Density-matrix conditions for a C₁₂H₁₂ dianion with one square in the extended Hubbard model

The neutral parent is C₁₂H₁₂, with the SMILES [CH2]C(=C)C=C1C=C(C([CH2])=C)C1=C. Its 12 carbons, numbered in that order, have one π orbital each, and the 12 bonds are 1–2–3, 4–5–6–7–8–9, 11–12, 2–4, 5–11, 7–11 and 8–10. The Hamiltonian is H = −t Σ hᵢⱼ + U Σ nᵢ↑nᵢ↓ + V Σ (nᵢ − 1)(nⱼ − 1), where hᵢⱼ = Σσ (c†ᵢσ cⱼσ + h.c.) hops along a bond. Here t = 1, U = 6 and V = 1 on the bonds, so energies are in units of t.

We bound E₀, the lowest energy of this finite lattice model with 14 π electrons and any spin, by minimizing ⟨H⟩ under conditions that every two-electron density matrix obeys. The dual solutions are verified in interval arithmetic.

Bounds are rounded outwards (lower ones down, upper ones up, after a tiny safety margin that can shift even round values). Gaps, gains and their percentages come from the printed numbers.

The Hückel levels are ±2.419, ±1.815, ±1.466, ±0.721, ±0.431 and 0 (twice), so 14 free electrons close a shell below a gap of 0.431. The best determinant found, which breaks spin symmetry with |n↑ − n↓| up to 0.91, gives E₀ ≤ 5.658 and a Lanczos vector of spin 1 over 627,264 determinants gives E₀ ≤ 4.355, a correlation energy of 1.303.

Averaged over spin rotations and the four permutations of the atoms that preserve H, the one- and two-electron density matrices have 2967 distinct entries, which fix ⟨H⟩ and are tied by ⟨Σnᵢ⟩ = 14 and ⟨c†c(Σnᵢ − 14)⟩ = 0. Condition D asks for ⟨A†A⟩ ≥ 0 for every combination A of products cc, which gives blocks of 78 singlet and 66 triplet pairs. Alone, it lets all 91 electron pairs take the ground state of two electrons with the one-body terms divided by 13, after the products of charges are expanded. That energy is at least −0.7105 for a singlet and −0.7103 for a triplet, so E₀ ≥ 12 + 91×(−0.7105) = −52.6555. This puts 8.40 electrons in one orbital.

Q does the same for c†c†, and G for c†c less a constant, with 144 charge and 144 spin operators. T1 and T2 ask for ⟨A†A + AA†⟩ ≥ 0 with A made of ccc or of c†cc, in which three-electron terms cancel. Here their terms lie on at most two atoms or on one of the 17 connected triples. Symmetry splits the blocks further.

conditions | largest block | seconds | E₀ ≥ | gap/correlation energy
DQ | 57 | 14 | −0.525 | 375%
DG | 102 | 28 | 1.421 | 225%
DQG | 102 | 34 | 3.026 | 102%
DQG + T1 | 120 | 39 | 3.525 | 64%
DQG + T2 terms within a bond | 102 | 30 | 3.041 | 101%
DQG + T2 terms on any two atoms | 286 | 43 | 3.338 | 78%
DQG + T1 + T2 | 370 | 81 | 3.723 | 49%

The optima found violate the missing conditions by these lowest eigenvalues, for A with a unit vector of coefficients over distinct products of spin orbitals.

optimum | Q (singlet, triplet) | G (charge, spin) | T1 (spin ½, 3/2) | T2 (spin ½, 3/2)
D | −5.6, −5.6 | −38, −50 | −5.3, −2.5 | −29, −29
DQ | imposed | −1.2, −0.47 | −0.40, −0.22 | −1.1, −0.54
DG | −0.23, −0.068 | imposed | −0.14, −0.0096 | −0.17, −0.059
DQG | imposed | imposed | −0.064, −0.021 | −0.064, −0.038
DQG + T1 | imposed | imposed | imposed | −0.030, −0.028

A most violated T2 operator at the DQG optimum has 2%, 67% and 31% of its weight on one, two and three atoms. Of the 0.697 that T1 and T2 gain together, T1 alone brings 72% and T2 within bonds 2%. Taking one block out of DQG lowers its unrounded bound by 3.447 for G's charge block, 1.467 for Q's singlets, 0.368 for G's spin block, 0.094 for D's singlets and 0.045 for Q's triplets, and by under 0.001 for D's triplets. Some of the uncertified optimal moments compare with the symmetry-averaged trial state's as follows.

moment | DQ | DQG | all five | trial state
⟨n₁⟩ | 1.281 | 1.165 | 1.178 | 1.294
⟨n₂⟩ | 1.112 | 1.165 | 1.163 | 1.250
⟨n₄⟩ | 1.169 | 1.171 | 1.181 | 1.125
⟨n₅⟩ | 1.088 | 1.169 | 1.164 | 1.137
⟨n₆⟩ | 1.132 | 1.178 | 1.178 | 1.171
⟨n₁↑n₁↓⟩ | 0.285 | 0.176 | 0.195 | 0.302
⟨n₂↑n₂↓⟩ | 0.172 | 0.229 | 0.242 | 0.323
⟨n₄↑n₄↓⟩ | 0.184 | 0.196 | 0.224 | 0.179
⟨n₅↑n₅↓⟩ | 0.120 | 0.213 | 0.225 | 0.203
⟨n₆↑n₆↓⟩ | 0.143 | 0.197 | 0.208 | 0.208
⟨h₁₂⟩ | 0.909 | 0.955 | 0.933 | 1.000
⟨h₂₄⟩ | 0.727 | 0.775 | 0.860 | 0.726
⟨h₄₅⟩ | 0.604 | 0.929 | 0.989 | 1.075
⟨h₅₆⟩ | 0.509 | 0.794 | 0.794 | 0.744
⟨h₅,₁₁⟩ | 0.530 | 0.638 | 0.651 | 0.497
⟨S₁·S₂⟩ | −0.222 | −0.280 | −0.244 | −0.165
⟨S₂·S₄⟩ | −0.186 | −0.187 | −0.170 | −0.097
⟨S₄·S₅⟩ | −0.157 | −0.280 | −0.266 | −0.367
⟨S₅·S₆⟩ | −0.126 | −0.222 | −0.198 | −0.162
natural occupation 6 | 1.397 | 1.330 | 1.336 | 1.673
natural occupation 7 | 1.335 | 1.321 | 1.303 | 1.044
natural occupation 8 | 0.981 | 0.978 | 1.036 | 1.000
natural occupation 9 | 0.858 | 0.676 | 0.640 | 0.437

As the electron number N varies, the first three rungs give these lower bounds.

N | best determinant | trial spin | E₀ ≤ | DQ | DG | DQG | last gap/correlation energy
10 | −6.342 | 1 | −7.645 | −12.525 | −9.070 | −8.974 | 102%
11 | −5.459 | 3/2 | −6.743 | −12.401 | −8.102 | −7.949 | 94%
12 | −4.439 | 0 | −5.378 | −12.001 | −5.992 | −5.917 | 57%
13 | 0.541 | 3/2 | −0.743 | −6.401 | −2.671 | −1.949 | 94%
14 | 5.658 | 1 | 4.355 | −0.525 | 1.421 | 3.026 | 102%